The order of the low levels of two electrons on six charges 3/4 (regular octahedron, R = 2.5 bohr)

Two electrons move in the continuum around fixed point charges: X(1) and X(2) are the poles of a regular octahedron with every edge R, and X(3), X(4), X(5) and X(6) go round its equator, where R = 2.5. In atomic units Ĥ = h₁ + h₂ + 1/r₁₂, with h = −∇²/2 − (3/4)/r_X(1) − (3/4)/r_X(2) − (3/4)/r_X(3) − (3/4)/r_X(4) − (3/4)/r_X(5) − (3/4)/r_X(6). Energies omit the Coulomb energy among the centres, 12·(9/16)/2.5 + 3·(9/16)/3.536 ≈ 3.177. The point group is Oh, with X(1) at (0, 1.77, 0) and the others placed by symmetry. Levels are numbered 1¹A₁g, 2¹A₁g, … in each sector. How much of their order can be proved?

Bounds are rounded outwards (lower ones down, upper ones up). Gaps come from the printed numbers.

The states of h below −0.45 are counted by the eigenvalues above 1 of its Birman–Schwinger kernel. Expanding that in 1710 Sturmians, with a bound on the rest, shows that eigenvalue number 30 is at most 0.961, so there are only 29: 3×a₁g + 4×t₁u + 2×eg + 2×t₂g + t₂u + a₂u. Gaussian orbitals |i⟩ approximate those, and a₁g + t₂g more allow for correlation. Bounds on their residuals prove h ≥ Σ eᵢ|i⟩⟨i| − 0.45(1 − P), where P projects on all 33. These are the main ones used below, with their radius about the centre of charge and their e:

orbital | √⟨r²⟩ | e
1a₁g | 1.74 | −2.0060
1t₁u | 2.22 | −1.5215
1eg | 2.66 | −1.1381
2a₁g | 3.36 | −1.0265
1t₂g | 3.2 | −0.9402
2t₁u | 4.4 | −0.7815

Without repulsion a configuration has its bare energy, the sum of its e. A state with an electron outside P is only known to lie above −2.0060 − 0.45 = −2.4560, a ceiling on every bound from these orbitals. Bazley's projection restores part of the repulsion: by Cauchy–Schwarz, 1/r₁₂ is at least the operator that is (Q r₁₂ Q)⁻¹ on a set Q of configurations and 0 elsewhere, so that replacement lowers every level. Here Q holds all 1089 products, and the true Ĥ in the same space gives upper bounds (25 s). Each gap is relative to the level's distance below the one-electron ion at −2.006.

level | leading configuration (uncertified) | its bare energy | lower | upper | gap
1¹A₁g | (1a₁g)² 95% | −2.0060 − 2.0060 = −4.0120 | −3.529 | −3.512 | 1.1%
1³T₁u | 1a₁g 1t₁u 98% | −2.0060 − 1.5215 = −3.5275 | −3.174 | −3.166 | 0.69%
1¹T₁u | 1a₁g 1t₁u 92% | −2.0060 − 1.5215 = −3.5275 | −3.047 | −3.017 | 3.0%
1¹Eg | 1a₁g 1eg 68% | −2.0060 − 1.1381 = −3.1441 | −2.825 | −2.814 | 1.4%
1³Eg | 1a₁g 1eg 97% | −2.0060 − 1.1381 = −3.1441 | −2.799 | −2.779 | 2.6%
1³A₁g | 1a₁g 2a₁g 95% | −2.0060 − 1.0265 = −3.0325 | −2.737 | −2.730 | 0.97%
1¹T₂g | (1t₁u)² 64% | −1.5215 − 1.5215 = −3.0430 | −2.716 | −2.710 | 0.85%
2¹A₁g | 1a₁g 2a₁g 84% | −2.0060 − 1.0265 = −3.0325 | −2.695 | −2.674 | 3.1%
1³T₁g | (1t₁u)² 98% | −1.5215 − 1.5215 = −3.0430 | −2.689 | −2.678 | 1.6%
1³T₂g | 1a₁g 1t₂g 94% | −2.0060 − 0.9402 = −2.9462 | −2.639 | −2.630 | 1.4%
3¹A₁g | (1t₁u)² 88% | −1.5215 − 1.5215 = −3.0430 | −2.595 | −2.561 | 6.1%
2¹Eg | (1t₁u)² 56% | −1.5215 − 1.5215 = −3.0430 | −2.585 | −2.548 | 6.8%
2¹T₂g | 1a₁g 1t₂g 55% | −2.0060 − 0.9402 = −2.9462 | −2.582 | −2.559 | 4.2%
2³T₁u | 1a₁g 2t₁u 92% | −2.0060 − 0.7815 = −2.7875 | −2.549 | −2.538 | 2.1%
2¹T₁u | 1a₁g 2t₁u 84% | −2.0060 − 0.7815 = −2.7875 | −2.540 | −2.523 | 3.3%

The same calculation puts every other level at −2.456 or above, so exactly 3·1 + 2·2 + 5·3 + 1·6 + 4·9 = 64 states lie lower, counting each level's spin and spatial degeneracy. The proved order is 1¹A₁g < 1³T₁u < 1¹T₁u < 1¹Eg < 1³Eg < 1³A₁g < 1¹T₂g < {2¹A₁g, 1³T₁g} < 1³T₂g < {3¹A₁g, 2¹Eg, 2¹T₂g, 2³T₁u, 2¹T₁u}, with chains of overlapping enclosures in braces. Within braces, 3¹A₁g and 2¹T₂g lie below 2³T₁u and 2¹T₁u; 2¹Eg lies below 2¹T₁u. Repulsion puts 1³T₂g below 2¹Eg, although 1a₁g 1t₂g starts 0.0968 above (1t₁u)².

Separate Temple–Lehmann bounds with correlated Gaussians narrow 1¹A₁g to [−3.51617199, −3.51616809], 1³T₁u to [−3.1674153, −3.1673587] and 1¹T₁u to [−3.025686, −3.025551].

Where one configuration makes up at least half of both a triplet and a singlet of the same symmetry, the best of these enclosures test Hund's rule. The means are those of the pure configuration in each spin:

configuration | levels | ⟨r₁₂⟩ | ⟨1/r₁₂⟩ | singlet − triplet | lower level
1a₁g 1t₁u | 1³T₁u, 1¹T₁u | 3.00, 2.24 | 0.377, 0.575 | [0.1416727, 0.1418643] | triplet
1a₁g 1eg | 1³Eg, 1¹Eg | 3.00, 2.92 | 0.380, 0.453 | [−0.046, −0.015] | singlet
1a₁g 2a₁g | 1³A₁g, 2¹A₁g | 3.56, 3.43 | 0.324, 0.415 | [0.035, 0.063] | triplet
1a₁g 1t₂g | 1³T₂g, 2¹T₂g | 3.41, 3.36 | 0.339, 0.377 | [0.048, 0.080] | triplet
1a₁g 2t₁u | 2³T₁u, 2¹T₁u | 4.44, 4.41 | 0.266, 0.295 | [−0.002, 0.026] | undecided